# Completing a square for each off-diagonal term: one C–N σ bond and one lone pair of the formamidinium ion with its C–N3 bond stretched to 1.55 Å

The formamidinium ion (CH₅N₂⁺, SMILES NC=[NH2+], with its heavy atoms numbered from the left), with its C–N3 bond stretched from 1.30 to 1.55 Å. We keep 4 electrons in 3 atom-centred combinations of RHF/cc-pVDZ orbitals, and freeze the other 20. They are 1 = p(N3), 2 = sp(C→N3), 3 = sp(N3→C).

H = Σ h_pq E_pq + ½ Σ (pq|rs) (E_pq E_rs − δ_qr E_ps), where E_pq = a†_p↑ a_q↑ + a†_p↓ a_q↓. It is defined by these rounded integrals, in units of 10 millihartree, with h_pq = h_qp and (pq|rs) = (qp|rs) = (rs|pq). Any others are zero.
h11 = −224, h22 = −204, h33 = −258, h23 = −41
(11|11) = 59, (11|22) = 40, (11|33) = 63, (22|22) = 79, (22|33) = 50, (33|33) = 90
(12|12) = 1, (13|13) = 6, (23|23) = 1
(22|23) = 2
(12|13) = 1

Proved bounds are rounded outwards, the gaps between them come from the printed numbers, and a number after “at most” is rounded up. Means, estimates and other approximate numbers below are rounded one at a time, so a list of them can miss its exact total in the last digit, and one that shows as zero may just be small. The bounds and gains that are used to compare choices come from unrounded coefficients, so a proof with rounded ones can differ from them. Choices that are combined are tuned again together, so their gains do not simply add.

The aim is to bound the lowest energy E with two up and two down electrons from below, by using the Cauchy–Schwarz inequality to trade every term that moves electrons for terms that only count them.

## A trial state

H is small enough to diagonalize numerically, so we use the ground state and its energy to choose a short trial state, allowing up to nine configurations and 30 determinants in all. For an upper bound, mix these configurations, where |2↑↓⟩ means a†_1↑ a†_1↓ a†_2↑ a†_3↓ acting on the vacuum, and so on:
φ1 = |2↑↓⟩ − |2↓↑⟩
φ2 = |202⟩
φ3 = |220⟩
The determinant |2↑↓⟩ has the energy −2·224 − 204 − 258 + 59 + 2·40 + 2·63 + 50 − 1 − 6 = −602. By the Slater–Condon rules, the lower triangle of ⟨φi|H + 602|φj⟩ is
φ1: 2
φ2: −84, 27
φ3: −80, 1, 42
Take ψ = 20 φ1 + 18 φ2 + 15 φ3. Then ⟨ψ|H + 602|ψ⟩ = −88942 and ⟨ψ|ψ⟩ = 1349, so E ≤ −602 − 88942/1349 ≤ −667.93.

## The terms to pay for

Write a1 = a_1↑ and b1 = a_1↓, x1 = a1†a1 and y1 = b1†b1 for their occupations, x1′ = 1 − x1, and so on. Let D be the part of H that is diagonal in these occupations. The ground state can be taken even or odd under reversing all spins. Then a term and its mirror image have the same mean, so we add their coefficients, and we average over each determinant and its mirror image. Measured from −602, D has the values
|2↑↓⟩ 0, |↑↓2⟩ 7, |202⟩ 27, |↑2↓⟩ 32, |220⟩ 42, |022⟩ 45

The amplitude of a single hop can depend on the other occupations. Wherever the hop can act, we can rewrite it by using x + x′ = 1 and the fixed numbers of electrons: the x′ add up to 1 and the y′ add up to 1. We choose the form whose pieces will be cheapest, which usually means factors that are rarely 1 in ψ:
a3†a2: −82 − 2 x1 + 4 y2 becomes −80 y1′ − 84 y2′ − 80 y3′

The rest of H is then Σ t (X + X†), with these terms.

| term | X | t | 2t ⟨X⟩ in ψ |
| --- | --- | --- | --- |
| 1 | a1†b2†b1a2 | 1 | 0.00 |
| 2 | a1†b3†b1a2 | 2 | 0.00 |
| 3 | a1†b3†b1a3 | 6 | 0.00 |
| 4 | a2†b2†b1a1 | 1 | 0.00 |
| 5 | a2†b3†b1a1 | 2 | 0.00 |
| 6 | a2†b3†b2a3 | 1 | 0.59 |
| 7 | a3†b3†b1a1 | 6 | 0.00 |
| 8 | a3†b3†b2a2 | 1 | 0.40 |
| 9 | y1′a3†a2 | −80 | 0.00 |
| 10 | y2′a3†a2 | −84 | −44.83 |
| 11 | y3′a3†a2 | −80 | −35.58 |

## Choosing how to factor each term

If X = ±A†B, and α and β are positive with αβ ≥ t², then
α A†A + β B†B + t (X + X†) = (αA ± tB)†(αA ± tB)/α + (β − t²/α) B†B ≥ 0.
So the term can be traded for −α A†A − β B†B, which is diagonal. In a state where these two have the means p and q, the best ratio is α/β = q/p, and the trade costs 2|t| √(pq). We want the factoring with the smallest pq, among those with at most two fermion operators in each factor. To estimate p and q, use ψ, adding 0.001 to the probability of every determinant, without normalizing again, so that none is free.

Term 6, a2†b3†b2a3:
(b3a2)†(b2a3): ⟨x2y3⟩ ≈ 0.301 and ⟨x3y2⟩ ≈ 0.301, which costs about 0.60
−(b2†a2)†(b3†a3): ⟨x2y2′⟩ ≈ 0.299 and ⟨x3y3′⟩ ≈ 0.299, which costs about 0.60
(a3†a2)†(b3†b2): ⟨x2x3′⟩ ≈ 0.466 and ⟨y2y3′⟩ ≈ 0.466, which costs about 0.93
(b2†b3)†(a2†a3): ⟨y2′y3⟩ ≈ 0.540 and ⟨x2′x3⟩ ≈ 0.540, which costs about 1.08
−(a3†b3)†(a2†b2): ⟨x3′y3⟩ ≈ 0.299 and ⟨x2′y2⟩ ≈ 0.299, which costs about 0.60
(a3†b2†)†(a2†b3†): ⟨x3′y2′⟩ ≈ 0.298 and ⟨x2′y3′⟩ ≈ 0.298, which costs about 0.60
Take (a3†b2†)†(a2†b3†).

Term 7, a3†b3†b1a1:
(b3a3)†(b1a1): ⟨x3y3⟩ ≈ 0.244 and ⟨x1y1⟩ ≈ 1.004, which costs about 5.94
−(b1†a3)†(b3†a1): ⟨x3y1′⟩ ≈ 0.002 and ⟨x1y3′⟩ ≈ 0.465, which costs about 0.37
(a1†a3)†(b3†b1): ⟨x1′x3⟩ ≈ 0.003 and ⟨y1y3′⟩ ≈ 0.466, which costs about 0.45
(b1†b3)†(a3†a1): ⟨y1′y3⟩ ≈ 0.003 and ⟨x1x3′⟩ ≈ 0.466, which costs about 0.45
−(a1†b3)†(a3†b1): ⟨x1′y3⟩ ≈ 0.002 and ⟨x3′y1⟩ ≈ 0.465, which costs about 0.37
(a1†b1†)†(a3†b3†): ⟨x1′y1′⟩ ≈ 0.001 and ⟨x3′y3′⟩ ≈ 0.168, which costs about 0.16
Take (a1†b1†)†(a3†b3†).

Term 9, y1′a3†a2:
(b1†a3)†(b1†a2): ⟨x3y1′⟩ ≈ 0.002 and ⟨x2y1′⟩ ≈ 0.002, which costs about 0.32
−(a2†b1†)†(a3†b1†): ⟨x2′y1′⟩ ≈ 0.001 and ⟨x3′y1′⟩ ≈ 0.001, which costs about 0.16
(y1′)†(a3†a2): ⟨y1′⟩ ≈ 0.003 and ⟨x2x3′⟩ ≈ 0.466, which costs about 5.98
(a2†a3)†(y1′): ⟨x2′x3⟩ ≈ 0.540 and ⟨y1′⟩ ≈ 0.003, which costs about 6.44
Take −(a2†b1†)†(a3†b1†).

Term 10, y2′a3†a2:
(b2†a3)†(b2†a2): ⟨x3y2′⟩ ≈ 0.2422 and ⟨x2y2′⟩ ≈ 0.2985, which costs about 45.17
−(a2†b2†)†(a3†b2†): ⟨x2′y2′⟩ ≈ 0.2412 and ⟨x3′y2′⟩ ≈ 0.2975, which costs about 45.00
(y2′)†(a3†a2): ⟨y2′⟩ ≈ 0.540 and ⟨x2x3′⟩ ≈ 0.466, which costs about 84.28
(a2†a3)†(y2′): ⟨x2′x3⟩ ≈ 0.5397 and ⟨y2′⟩ ≈ 0.5397, which costs about 90.67
Take −(a2†b2†)†(a3†b2†).

Term 11, y3′a3†a2:
(b3†a3)†(b3†a2): ⟨x3y3′⟩ ≈ 0.2985 and ⟨x2y3′⟩ ≈ 0.1688, which costs about 35.92
−(a2†b3†)†(a3†b3†): ⟨x2′y3′⟩ ≈ 0.2975 and ⟨x3′y3′⟩ ≈ 0.1678, which costs about 35.75
(y3′)†(a3†a2): ⟨y3′⟩ ≈ 0.4663 and ⟨x2x3′⟩ ≈ 0.4663, which costs about 74.61
(a2†a3)†(y3′): ⟨x2′x3⟩ ≈ 0.5397 and ⟨y3′⟩ ≈ 0.4663, which costs about 80.27
Take −(a2†b3†)†(a3†b3†).

## Balancing the squares

Factor the other terms by the same rule. The bound will be the lowest value of what is left of D, so no determinant may be lowered too far. Each proof is tuned with a small margin for rounding and a slight preference for small α and β, which can lower its bound a little. With the ratios that suit ψ, |022⟩ would be left at about −82.7. Shifting the ratios numerically, to make the lowest value as high as possible, gives these.

| term | t | X | α A†A | β B†B | slack in ψ |
| --- | --- | --- | --- | --- | --- |
| 1 | 1 | (a2†b1†)†(a1†b2†) | x2′y1′ | x1′y2′ | 0.00 |
| 2 | 2 | (a2†b1†)†(a1†b3†) | 2 x2′y1′ | 2 x1′y3′ | 0.00 |
| 3 | 6 | (a3†b1†)†(a1†b3†) | 6 x3′y1′ | 6 x1′y3′ | 0.00 |
| 4 | 1 | (a1†b1†)†(a2†b2†) | 13 x1′y1′ | 0.08 x2′y2′ | 0.02 |
| 5 | 2 | (a1†b1†)†(a2†b3†) | 30 x1′y1′ | 0.14 x2′y3′ | 0.04 |
| 6 | 1 | (a3†b2†)†(a2†b3†) | x3′y2′ | x2′y3′ | 1.19 |
| 7 | 6 | (a1†b1†)†(a3†b3†) | 68 x1′y1′ | 0.53 x3′y3′ | 0.09 |
| 8 | 1 | (a2†b2†)†(a3†b3†) | 0.84 x2′y2′ | 1.2 x3′y3′ | 0.80 |
| 9 | −80 | −(a2†b1†)†(a3†b1†) | 80 x2′y1′ | 80 x3′y1′ | 0.00 |
| 10 | −84 | −(a2†b2†)†(a3†b2†) | 94.1 x2′y2′ | 74.99 x3′y2′ | 0.00 |
| 11 | −80 | −(a2†b3†)†(a3†b3†) | 59.26 x2′y3′ | 108 x3′y3′ | 0.00 |

What is left of D is
|2↑↓⟩ −68.195, |↑↓2⟩ −35, |202⟩ −68.02, |↑2↓⟩ −15, |220⟩ −67.73, |022⟩ −66
Its lowest value gives E ≥ −602 − 68.195 = −670.195. That is at most 2.27 below the upper bound. The slacks in the table account for 2.14, and determinants that are left above the lowest for 0.12. Rounding accounts for the remaining 0.01.

## Looking for better squares

No ratios can do much better with these squares, because they can't rule out a mixture of determinants with about these probabilities, each including its mirror image, in which the terms lower the energy by as much as the squares allow:
|2↑↓⟩ 0.598, |202⟩ 0.238, |220⟩ 0.163, |022⟩ 0.0013
These are rounded, and any under 0.000001 are left out, so they may not add up to exactly 1.

A new square can help only if it rules that mixture out.
- Another factoring can help only if its pq is smaller for the mixture.
- Putting 1 = a†a + aa† between A† and B, for any spin orbital, gives factors with one more fermion operator, which lower fewer determinants.
- A square of two products lets its term lower the energy, whatever its sign in ψ. If the term doesn't really lower the energy, add a third product that cancels the other two on ψ. Its cross terms change other terms' coefficients.

For each term, we scan all the other factorings, and all the ways to insert 1 just once in its present factoring, to find which cost least for the mixture. We also scan the terms' factors for a third product that cancels well. The candidates are the most promising few of each kind, judged by their costs and by the terms' signs in ψ.

With the best unrounded ratios, the squares so far give about −670.07. Here are the candidates that the scan picks, with costs from the unrounded probabilities, and each with the rise from that when all the ratios are balanced again (computed, not proved).
1. Factor some of term 1 as −(b1†a1)†(b2†a2). Its cost for the mixture goes from 0.00 to 0.00. Rise: 0.00.
2. Factor some of term 2 as −(b1†a1)†(b3†a2). Its cost for the mixture goes from 0.00 to 0.00. Rise: 0.00.
3. Square a3†b2† + a2†b3† + 2.2 a2†b2† for term 6. That term's full cost for the mixture is 0.60, and it contributes 0.59 in ψ. Rise: 1.19.
4. Square a2†b2† + a3†b2† − 0.1 a2†b3† for term 10. That term's full cost for the mixture is 44.80, and it contributes −44.83 in ψ. Rise: 0.00.
5. Square a2†b3† + a3†b3† + 0.28 a2†b2† for term 11. That term's full cost for the mixture is 35.32, and it contributes −35.58 in ψ. Rise: 0.78.
We add them in turn, largest rise first, and keep up to four that each gain more than 0.03 plus 6% of the gap to the upper bound, both alone and on top of those already kept. If together they close less than 15% of that gap, we keep none.
Take candidates 3 and 5, for a bound of about −668.09.

We scan again, and try five candidates, but none raises the bound by as much as 0.01 (computed, not proved).

## The improved proof

With |A|² = A†A, subtract
4.2|a3†b2† + a2†b3† + 2.2 a2†b2†|², which takes 4.2 x3′y2′ + 4.2 x2′y3′ + 20.328 x2′y2′ from D
44.6|a2†b3† + a3†b3† + 0.28 a2†b2†|², which takes 44.6 x2′y3′ + 44.6 x3′y3′ + 3.49664 x2′y2′ from D
That leaves t = −3.2 for term 6, t = −11.488 for term 8, t = −53.032 for term 10 and t = −35.4 for term 11.

| term | t | X | α A†A | β B†B | slack in ψ |
| --- | --- | --- | --- | --- | --- |
| 1 | 1 | (a2†b1†)†(a1†b2†) | x2′y1′ | x1′y2′ | 0.00 |
| 2 | 2 | (a2†b1†)†(a1†b3†) | 2 x2′y1′ | 2 x1′y3′ | 0.00 |
| 3 | 6 | (a3†b1†)†(a1†b3†) | 6 x3′y1′ | 6 x1′y3′ | 0.00 |
| 4 | 1 | (a1†b1†)†(a2†b2†) | 13 x1′y1′ | 0.08 x2′y2′ | 0.02 |
| 5 | 2 | (a1†b1†)†(a2†b3†) | 30 x1′y1′ | 0.14 x2′y3′ | 0.04 |
| 6 | −3.2 | (a3†b2†)†(a2†b3†) | 3.2 x3′y2′ | 3.2 x2′y3′ | 0.00 |
| 7 | 6 | (a1†b1†)†(a3†b3†) | 66 x1′y1′ | 0.55 x3′y3′ | 0.09 |
| 8 | −11.488 | (a2†b2†)†(a3†b3†) | 9.43 x2′y2′ | 14 x3′y3′ | 0.00 |
| 9 | −80 | −(a2†b1†)†(a3†b1†) | 80 x2′y1′ | 80 x3′y1′ | 0.00 |
| 10 | −53.032 | −(a2†b2†)†(a3†b2†) | 59.7 x2′y2′ | 47.11 x3′y2′ | 0.00 |
| 11 | −35.4 | −(a2†b3†)†(a3†b3†) | 25.68 x2′y3′ | 48.8 x3′y3′ | 0.01 |

What is left of D is
|2↑↓⟩ −66.165, |↑↓2⟩ −35, |202⟩ −66.03464, |↑2↓⟩ −15, |220⟩ −65.95, |022⟩ −64
Its lowest value gives E ≥ −602 − 66.165 = −668.165. That is at most 0.24 below the upper bound. The slacks in the table account for 0.16, the squares of three products for 0.00, and determinants that are left above the lowest for 0.07. Rounding accounts for the remaining 0.01.

## Result

So, rounding outwards, −668.17 ≤ E ≤ −667.93 is proved for this Hamiltonian. The window is 0.24 wide (about 2.4 millihartree), against the 65.93 by which the upper bound lies below the lowest determinant. Diagonalizing in floating point gives E ≈ −667.97, which isn't part of the proof.

# The same method for 5 electrons in 4 orbitals of Si₄⁺ as a flat ring with equal angles and spacing 2.40 Å

Si₄⁺, as a flat ring with equal angles and spacing 2.40 Å. We keep 5 electrons in 4 localized ROHF/cc-pVDZ orbitals of the doublet, and freeze the other 50. Filled in the mean field: 1 = s(Si2), 2 = p(Si1) + p(Si2) + p(Si3) + p(Si4). Half filled: 3 = sp(Si1) − sp(Si3). Empty: 4 = p(Si2) − p(Si4). Only the repulsion integrals that round to at least 30 millihartree in size are kept, and the mean field of the others is included in h.

H = Σ h_pq E_pq + ½ Σ (pq|rs) (E_pq E_rs − δ_qr E_ps), where E_pq = a†_p↑ a_q↑ + a†_p↓ a_q↓. It is defined by these rounded integrals, in units of 10 millihartree, with h_pq = h_qp and (pq|rs) = (qp|rs) = (rs|pq). Any others are zero.
h11 = −180, h22 = −139, h33 = −129, h44 = −121, h24 = −13
(11|11) = 39, (11|22) = 23, (11|33) = 21, (11|44) = 23, (22|22) = 24, (22|33) = 21, (22|44) = 23, (33|33) = 25, (33|44) = 20, (44|44) = 27
(14|14) = 3, (24|24) = 6
(11|24) = 7, (44|24) = −3

The aim is to bound the lowest energy E with three up and two down electrons from below, by using the Cauchy–Schwarz inequality to trade every term that moves electrons for terms that only count them.

## A trial state

H is small enough to diagonalize numerically, so we use the ground state and its energy to choose a short trial state, allowing up to nine configurations and 30 determinants in all. For an upper bound, mix these configurations, where |22↑0⟩ means a†_1↑ a†_1↓ a†_2↑ a†_2↓ a†_3↑ acting on the vacuum, and so on:
φ1 = |22↑0⟩
φ2 = |20↑2⟩
φ3 = |2↑↑↓⟩ − |2↓↑↑⟩
φ4 = |02↑2⟩
The determinant |22↑0⟩ has the energy −2·180 − 2·139 − 129 + 39 + 24 + 4·23 + 2·21 + 2·21 = −528. By the Slater–Condon rules, the lower triangle of ⟨φi|H + 528|φj⟩ is
φ1: 0
φ2: 6, 31
φ3: −2, 4, 38
φ4: 3, 0, 0, 92
Take ψ = 50 φ1 − 10 φ2 + 3 φ3 − 2 φ4. Then ⟨ψ|H + 528|ψ⟩ = −3630 and ⟨ψ|ψ⟩ = 2622, so E ≤ −528 − 3630/2622 ≤ −529.38.

## The terms to pay for

Measured from −528, D has the values
|22↑0⟩ 0, |2↑20⟩ 7, |220↑⟩ 7, |2↑↓↑⟩ 7, |2↓↑↑⟩ 13, |2↑↑↓⟩ 13, |202↑⟩ 20, |2↑02⟩ 25, |20↑2⟩ 31, |↑220⟩ 33, |↑2↓↑⟩ 33, |↓2↑↑⟩ 36, |↑2↑↓⟩ 36, |↓↑2↑⟩ 42, |↑↓2↑⟩ 45, |↑↑2↓⟩ 48, |↑202⟩ 48, |↓↑↑2⟩ 53, |↑↓↑2⟩ 53, |↑↑↓2⟩ 53, |↑022⟩ 65, |022↑⟩ 84, |02↑2⟩ 92, |0↑22⟩ 103

The amplitude of a single hop can depend on the other occupations. Wherever the hop can act, we can rewrite it by using x + x′ = 1 and the fixed numbers of electrons: the x′ add up to 1 and the y add up to 2. We choose the form whose pieces will be cheapest, which usually means factors that are rarely 1 in ψ:
a4†a2: −13 + 7 x1 + 7 y1 − 3 y4 becomes −7 y1′ + y4′ − 2 y4
b4†b2: −13 + 7 x1 + 7 y1 − 3 x4 becomes −9 x1′ − 7 y1′ − 2 x2′ − 2 x3′ + x4′

The rest of H is then Σ t (X + X†), with these terms.

| term | X | t | 2t ⟨X⟩ in ψ |
| --- | --- | --- | --- |
| 1 | a1†b4†b1a4 | 3 | 0.00 |
| 2 | a2†b4†b2a4 | 6 | 0.04 |
| 3 | a4†b4†b1a1 | 3 | −0.23 |
| 4 | a4†b4†b2a2 | 6 | −2.29 |
| 5 | y1′a4†a2 | −7 | 0.00 |
| 6 | y4a4†a2 | −2 | −0.05 |
| 7 | y4′a4†a2 | 1 | −0.11 |
| 8 | x1′b4†b2 | −9 | 0.00 |
| 9 | y1′b4†b2 | −7 | 0.00 |
| 10 | x2′b4†b2 | −2 | −0.05 |
| 11 | x3′b4†b2 | −2 | 0.00 |
| 12 | x4′b4†b2 | 1 | −0.11 |

## Choosing how to factor each term

Term 2, a2†b4†b2a4:
(b4a2)†(b2a4): ⟨x2y4⟩ ≈ 0.014 and ⟨x4y2⟩ ≈ 0.014, which costs about 0.17
−(b2†a2)†(b4†a4): ⟨x2y2′⟩ ≈ 0.0124 and ⟨x4y4′⟩ ≈ 0.0124, which costs about 0.15
(a4†a2)†(b4†b2): ⟨x2x4′⟩ ≈ 0.963 and ⟨y2y4′⟩ ≈ 0.965, which costs about 11.57
(b2†b4)†(a2†a4): ⟨y2′y4⟩ ≈ 0.0496 and ⟨x2′x4⟩ ≈ 0.0476, which costs about 0.58
−(a4†b4)†(a2†b2): ⟨x4′y4⟩ ≈ 0.0064 and ⟨x2′y2⟩ ≈ 0.0064, which costs about 0.08
(a4†b2†)†(a2†b4†): ⟨x4′y2′⟩ ≈ 0.0064 and ⟨x2′y4′⟩ ≈ 0.0064, which costs about 0.08
Take −(a4†b4)†(a2†b2).

Term 3, a4†b4†b1a1:
(b4a4)†(b1a1): ⟨x4y4⟩ ≈ 0.049 and ⟨x1y1⟩ ≈ 1.007, which costs about 1.33
−(b1†a4)†(b4†a1): ⟨x4y1′⟩ ≈ 0.0105 and ⟨x1y4′⟩ ≈ 0.9659, which costs about 0.60
(a1†a4)†(b4†b1): ⟨x1′x4⟩ ≈ 0.0075 and ⟨y1y4′⟩ ≈ 0.9649, which costs about 0.51
(b1†b4)†(a4†a1): ⟨y1′y4⟩ ≈ 0.0095 and ⟨x1x4′⟩ ≈ 0.9629, which costs about 0.57
−(a1†b4)†(a4†b1): ⟨x1′y4⟩ ≈ 0.00453 and ⟨x4′y1⟩ ≈ 0.95990, which costs about 0.40
(a1†b1†)†(a4†b4†): ⟨x1′y1′⟩ ≈ 0.0045 and ⟨x4′y4′⟩ ≈ 0.9565, which costs about 0.39
Take (a1†b1†)†(a4†b4†).

Term 4, a4†b4†b2a2:
(b4a4)†(b2a2): ⟨x4y4⟩ ≈ 0.0487 and ⟨x2y2⟩ ≈ 0.9640, which costs about 2.60
−(b2†a4)†(b4†a2): ⟨x4y2′⟩ ≈ 0.0471 and ⟨x2y4′⟩ ≈ 0.9625, which costs about 2.56
(a2†a4)†(b4†b2): ⟨x2′x4⟩ ≈ 0.0476 and ⟨y2y4′⟩ ≈ 0.9649, which costs about 2.57
(b2†b4)†(a4†a2): ⟨y2′y4⟩ ≈ 0.0496 and ⟨x2x4′⟩ ≈ 0.9629, which costs about 2.62
−(a2†b4)†(a4†b2): ⟨x2′y4⟩ ≈ 0.041 and ⟨x4′y2⟩ ≈ 0.956, which costs about 2.38
(a2†b2†)†(a4†b4†): ⟨x2′y2′⟩ ≈ 0.041 and ⟨x4′y4′⟩ ≈ 0.956, which costs about 2.38
Take −(a2†b4)†(a4†b2).

Term 7, y4′a4†a2:
(b4†a4)†(b4†a2): ⟨x4y4′⟩ ≈ 0.0124 and ⟨x2y4′⟩ ≈ 0.9625, which costs about 0.22
−(a2†b4†)†(a4†b4†): ⟨x2′y4′⟩ ≈ 0.0064 and ⟨x4′y4′⟩ ≈ 0.9565, which costs about 0.16
(y4′)†(a4†a2): ⟨y4′⟩ ≈ 0.969 and ⟨x2x4′⟩ ≈ 0.963, which costs about 1.93
(a2†a4)†(y4′): ⟨x2′x4⟩ ≈ 0.048 and ⟨y4′⟩ ≈ 0.969, which costs about 0.43
Take −(a2†b4†)†(a4†b4†).

Term 8, x1′b4†b2:
(a1†b4)†(a1†b2): ⟨x1′y4⟩ ≈ 0.0045 and ⟨x1′y2⟩ ≈ 0.0045, which costs about 0.08
−(a1†b2†)†(a1†b4†): ⟨x1′y2′⟩ ≈ 0.003 and ⟨x1′y4′⟩ ≈ 0.003, which costs about 0.05
(x1′)†(b4†b2): ⟨x1′⟩ ≈ 0.0075 and ⟨y2y4′⟩ ≈ 0.9649, which costs about 1.53
(b2†b4)†(x1′): ⟨y2′y4⟩ ≈ 0.0496 and ⟨x1′⟩ ≈ 0.0075, which costs about 0.35
Take −(a1†b2†)†(a1†b4†).

## Balancing the squares

Factor the other terms by the same rule. With the ratios that suit ψ, |2↓↑↑⟩ would be left at about −10.3. Shifting the ratios numerically, to make the lowest value as high as possible, gives these.

| term | t | X | α A†A | β B†B | slack in ψ |
| --- | --- | --- | --- | --- | --- |
| 1 | 3 | (a4†b1†)†(a1†b4†) | 10.2 x4′y1′ | 0.89 x1′y4′ | 0.00 |
| 2 | 6 | −(a4†b4)†(a2†b2) | 6 x4′y4 | 6 x2′y2 | 0.08 |
| 3 | 3 | (a1†b1†)†(a4†b4†) | 75 x1′y1′ | 0.12 x4′y4′ | 0.00 |
| 4 | 6 | −(a2†b4)†(a4†b2) | 29.3 x2′y4 | 1.23 x4′y2 | 0.00 |
| 5 | −7 | −(a2†b1†)†(a4†b1†) | 7 x2′y1′ | 7 x4′y1′ | 0.00 |
| 6 | −2 | −(a2†b4)†(a4†b4) | 1.6 x2′y4 | 2.5 x4′y4 | 0.02 |
| 7 | 1 | −(a2†b4†)†(a4†b4†) | 6.1 x2′y4′ | 0.17 x4′y4′ | 0.07 |
| 8 | −9 | −(a1†b2†)†(a1†b4†) | 16.1 x1′y2′ | 5.04 x1′y4′ | 0.00 |
| 9 | −7 | −(b1†b2†)†(b1†b4†) | 12.5 y1′y2′ | 3.92 y1′y4′ | 0.00 |
| 10 | −2 | (a2†b4)†(a2†b2) | 1.6 x2′y4 | 2.5 x2′y2 | 0.02 |
| 11 | −2 | (a3†b4)†(a3†b2) | 2 x3′y4 | 2 x3′y2 | 0.00 |
| 12 | 1 | (a4†b4)†(a4†b2) | 6.1 x4′y4 | 0.17 x4′y2 | 0.07 |

What is left of D is
|22↑0⟩ −1.69, |2↑20⟩ 6.71, |220↑⟩ 5, |2↑↓↑⟩ 7, |2↓↑↑⟩ −1.6, |2↑↑↓⟩ −1.6, |202↑⟩ 13.9, |2↑02⟩ 23, |20↑2⟩ −1.5, |↑220⟩ 10.19, |↑2↓↑⟩ 27.08, |↓2↑↑⟩ 30.07, |↑2↑↓⟩ 2.8, |↓↑2↑⟩ 19.97, |↑↓2↑⟩ 19.48, |↑↑2↓⟩ 3.7, |↑202⟩ 44, |↓↑↑2⟩ 36.9, |↑↓↑2⟩ 5, |↑↑↓2⟩ 38.5, |↑022⟩ 13, |022↑⟩ −0.85, |02↑2⟩ 17, |0↑22⟩ −0.6
Its lowest value gives E ≥ −528 − 1.69 = −529.69. That is at most 0.31 below the upper bound. The slacks in the table account for 0.26, and determinants that are left above the lowest for 0.04. Rounding accounts for the remaining 0.01.

## Looking for better squares

No ratios can do much better with these squares, because they can't rule out a mixture of determinants with about these probabilities, in which the terms lower the energy by as much as the squares allow:
|22↑0⟩ 0.913, |2↓↑↑⟩ 0.024, |2↑↑↓⟩ 0.024, |20↑2⟩ 0.038, |↑2↑↓⟩ 0.000030, |↑↓↑2⟩ 0.0000080, |022↑⟩ 0.0011, |0↑22⟩ 0.00034
These are rounded, and any under 0.000001 are left out, so they may not add up to exactly 1.

With the best unrounded ratios, the squares so far give about −529.66. Here are the candidates that the scan picks, with costs from the unrounded probabilities, and each with the rise from that when all the ratios are balanced again (computed, not proved).
1. Factor some of term 1 as −(a4†b4)†(a1†b1). Its cost for the mixture goes from 0.00 to 0.00. Rise: 0.00.
2. Insert y1 + y1′ in term 1, for −(y1′a4†)†(a1†b4†b1). Its cost for the mixture goes from 0.00 to 0.00. Rise: 0.00.
3. Insert y2 + y2′ in term 2, for −(a4†b2†b4)†(y2a2†). Its cost for the mixture goes from 0.29 to 0.29. Rise: 0.00.
4. Square a4†b4 − a2†b2 + 0.6 a2†b4 for term 2. That term's full cost for the mixture is 0.29, and it contributes 0.04 in ψ. Rise: 0.16.
5. Factor some of term 3 as −(a1†b4)†(a4†b1). Its cost for the mixture goes from 0.22 to 0.11. Rise: 0.01.
6. Insert y3 + y3′ in term 3, for (a1†b1†b3)†(a4†b4†b3) − (a1†b1†b3†)†(a4†b3†b4†). Its cost for the mixture goes from 0.22 to 0.00. Rise: 0.02.
7. Square a2†b4 + a4†b4 − 2.3 a2†b2 for term 6. That term's full cost for the mixture is 0.12, and it contributes −0.05 in ψ. Rise: 0.09.
8. Square a2†b4 − a2†b2 + 2.3 a4†b4 for term 10. That term's full cost for the mixture is 0.12, and it contributes −0.05 in ψ. Rise: 0.09.
Take candidate 4, for a bound of about −529.50.

We scan again, and try seven candidates, but none adds enough to keep. The best would raise the bound by about 0.02 (computed, not proved).

## The improved proof

With |A|² = A†A, subtract
3.3|a4†b4 − a2†b2 + 0.6 a2†b4|², which takes 3.3 x4′y4 + 3.3 x2′y2 + 1.188 x2′y4 from D
That leaves t = 2.7 for term 2, t = −0.02 for term 6 and t = −0.02 for term 10.

| term | t | X | α A†A | β B†B | slack in ψ |
| --- | --- | --- | --- | --- | --- |
| 1 | 3 | (a4†b1†)†(a1†b4†) | 10.4 x4′y1′ | 0.87 x1′y4′ | 0.00 |
| 2 | 2.7 | −(a4†b4)†(a2†b2) | 2.7 x4′y4 | 2.7 x2′y2 | 0.04 |
| 3 | 3 | (a1†b1†)†(a4†b4†) | 75 x1′y1′ | 0.12 x4′y4′ | 0.00 |
| 4 | 6 | −(a2†b4)†(a4†b2) | 31.2 x2′y4 | 1.16 x4′y2 | 0.01 |
| 5 | −7 | −(a2†b1†)†(a4†b1†) | 7 x2′y1′ | 7 x4′y1′ | 0.00 |
| 6 | −0.02 | −(a2†b4)†(a4†b4) | 0.02 x2′y4 | 0.03 x4′y4 | 0.00 |
| 7 | 1 | −(a2†b4†)†(a4†b4†) | 8.4 x2′y4′ | 0.12 x4′y4′ | 0.03 |
| 8 | −9 | −(a1†b2†)†(a1†b4†) | 16.1 x1′y2′ | 5.04 x1′y4′ | 0.00 |
| 9 | −7 | −(b1†b2†)†(b1†b4†) | 12.5 y1′y2′ | 3.92 y1′y4′ | 0.00 |
| 10 | −0.02 | (a2†b4)†(a2†b2) | 0.02 x2′y4 | 0.03 x2′y2 | 0.00 |
| 11 | −2 | (a3†b4)†(a3†b2) | 2 x3′y4 | 2 x3′y2 | 0.00 |
| 12 | 1 | (a4†b4)†(a4†b2) | 8.4 x4′y4 | 0.12 x4′y2 | 0.03 |

What is left of D is
|22↑0⟩ −1.52, |2↑20⟩ 6.76, |220↑⟩ 5, |2↑↓↑⟩ 7, |2↓↑↑⟩ −1.43, |2↑↑↓⟩ −1.43, |202↑⟩ 11.6, |2↑02⟩ 23, |20↑2⟩ −1.428, |↑220⟩ 10.16, |↑2↓↑⟩ 27.08, |↓2↑↑⟩ 30.09, |↑2↑↓⟩ 2.89, |↓↑2↑⟩ 19.99, |↑↓2↑⟩ 19.65, |↑↑2↓⟩ 3.67, |↑202⟩ 44, |↓↑↑2⟩ 36.9, |↑↓↑2⟩ 7.542, |↑↑↓2⟩ 38.5, |↑022⟩ 13.072, |022↑⟩ −0.83, |02↑2⟩ 17, |0↑22⟩ −0.6
Its lowest value gives E ≥ −528 − 1.52 = −529.52. That is at most 0.14 below the upper bound. The slacks in the table account for 0.11, the squares of three products for 0.00, and determinants that are left above the lowest for 0.03.

## Result

So −529.52 ≤ E ≤ −529.38 is proved for this Hamiltonian. The window is 0.14 wide (about 1.4 millihartree), against the 1.38 by which the upper bound lies below the lowest determinant. Diagonalizing in floating point gives E ≈ −529.39, which isn't part of the proof.